Two unequal rooms joined by two doors

The hard box 0 < x < 11, 0 < y < 9 has a thin hard wall at x = 7, open for 0 < y < 3 and 5 < y < 7. Bound the lowest levels of the continuum −∇².

Bounds, including those on the lowest level's shift, are rounded outwards (lower ones down, upper ones up). Gaps, percentages and the shift come from the printed numbers.

Without the wall, the first levels are 202π²/9801 = 0.2034 and 445π²/9801 = 0.4481. With the doors shut, the first is 130π²/3969 = 0.3232675. At energy E, the mode sin qy with q = mπ/9 has κ = √(q² − E), and with unit value at the wall and zero at both ends, its slope drops there by D = κ(coth 7κ + coth 4κ).

Weinstein's method lowers the levels by relaxing ψ = 0 on the wall to the single condition ∫gψ dy = 0. Take g = 11 on (3, 3.25), 5 on (3.25, 4.75), 12 on (4.75, 5), 10 on (7, 7.25) and 2 on (7.25, 9), so that G = ∫g sin qy dy = [11 cos(3q) − 6 cos(13q/4) + 7 cos(19q/4) − 12 cos(5q) + 10 cos(7q) − 8 cos(29q/4) − 2 cos(9q)]/q. At E = 0.306:

m | κ | D | G | G²/D ≤
1 | 0.42913i | −3.160 | 15.271 | −73.79
2 | 0.4259 | 0.8832 | −0.373 | 0.16
3 | 0.8892 | 1.780 | −4.262 | 10.21
4 | 1.282 | 2.5641 | −8.8389 | 30.47
5 | 1.6553 | 3.311 | 5.871 | 10.42
6 | 2.020 | 4.040 | 2.707 | 1.82
7 | 2.380 | 4.760 | −1.783 | 0.67
8 | 2.737 | 5.474 | 2.753 | 1.39
9 | 3.0925 | 6.185 | −0.653 | 0.07
10 | 3.4465 | 6.893 | −4.685 | 3.19

The later terms add at most 12.02, for a total of at most −3.37. A negative total means that the constraint removes the one level below E, so λ₁ ≥ 0.306. From above, let ψ solve −∇²ψ = Eψ in each room. Across the doors it is piecewise linear, with 0 at the ends and 5 at 1.5, 5 at 2.5, 6 at 5.5, 6 at 6 and 5 at 6.5. Its transform is F = [10/3 sin(3q/2) + 10 sin(5q/2) − 10 sin(3q) − 12 sin(5q) + 12 sin(11q/2) + 2 sin(6q) + 8 sin(13q/2) − 10 sin(7q)]/q². At E = 0.31:

m | κ | D | F | F²D ≤
1 | 0.433766i | −4.179 | 12.787 | −683.2
2 | 0.4212 | 0.8747 | 1.442 | 1.9
3 | 0.8869 | 1.775 | 7.355 | 96.1
4 | 1.2804 | 2.561 | 10.320 | 272.8
5 | 1.654 | 3.308 | −4.825 | 77.1
6 | 2.019 | 4.038 | −2.369 | 22.7
7 | 2.379 | 4.758 | 1.913 | 17.5
8 | 2.7365 | 5.473 | −3.351 | 61.5
9 | 3.092 | 6.184 | 0.270 | 0.5
10 | 3.446 | 6.892 | 2.556 | 45.1

The later terms add at most 73.7, for a total of at most −14.3. This has the sign of ∫|∇ψ|² − Eψ², so λ₁ ≤ 0.31. With several functions of each kind the sums become matrices, whose negative eigenvalues count the levels. The first row below starts afresh, with a constant g on each piece of wall and a single hat function in each door, and later rows subdivide these, most finely near the wall's tips.

functions g, ψ | λ₁ | λ₂ | λ₃ | λ₄ | λ₁'s gap/shift | time
2, 2 | 0.3031 to 0.3129 | 0.619 to 0.664 | 0.624 to 0.678 | 0.856 to 0.894 | 64% | 80 ms
10, 8 | 0.3069 to 0.3088 | 0.6388 to 0.6464 | 0.6573 to 0.6632 | 0.8831 to 0.8857 | 12% | 0.1 s
17, 16 | 0.30760 to 0.30806 | 0.6412 to 0.6431 | 0.6594 to 0.6610 | 0.8838 to 0.8845 | 3.0% | 0.2 s
34, 34 | 0.307797 to 0.307838 | 0.6419 to 0.6422 | 0.6600 to 0.6603 | 0.8841 to 0.8842 | 0.27% | 0.6 s

The shift of λ₁ from the shut room is 0.01542 to 0.01548, and the table divides by the first. That is 13% of what removing the wall would give, with 56% of it open.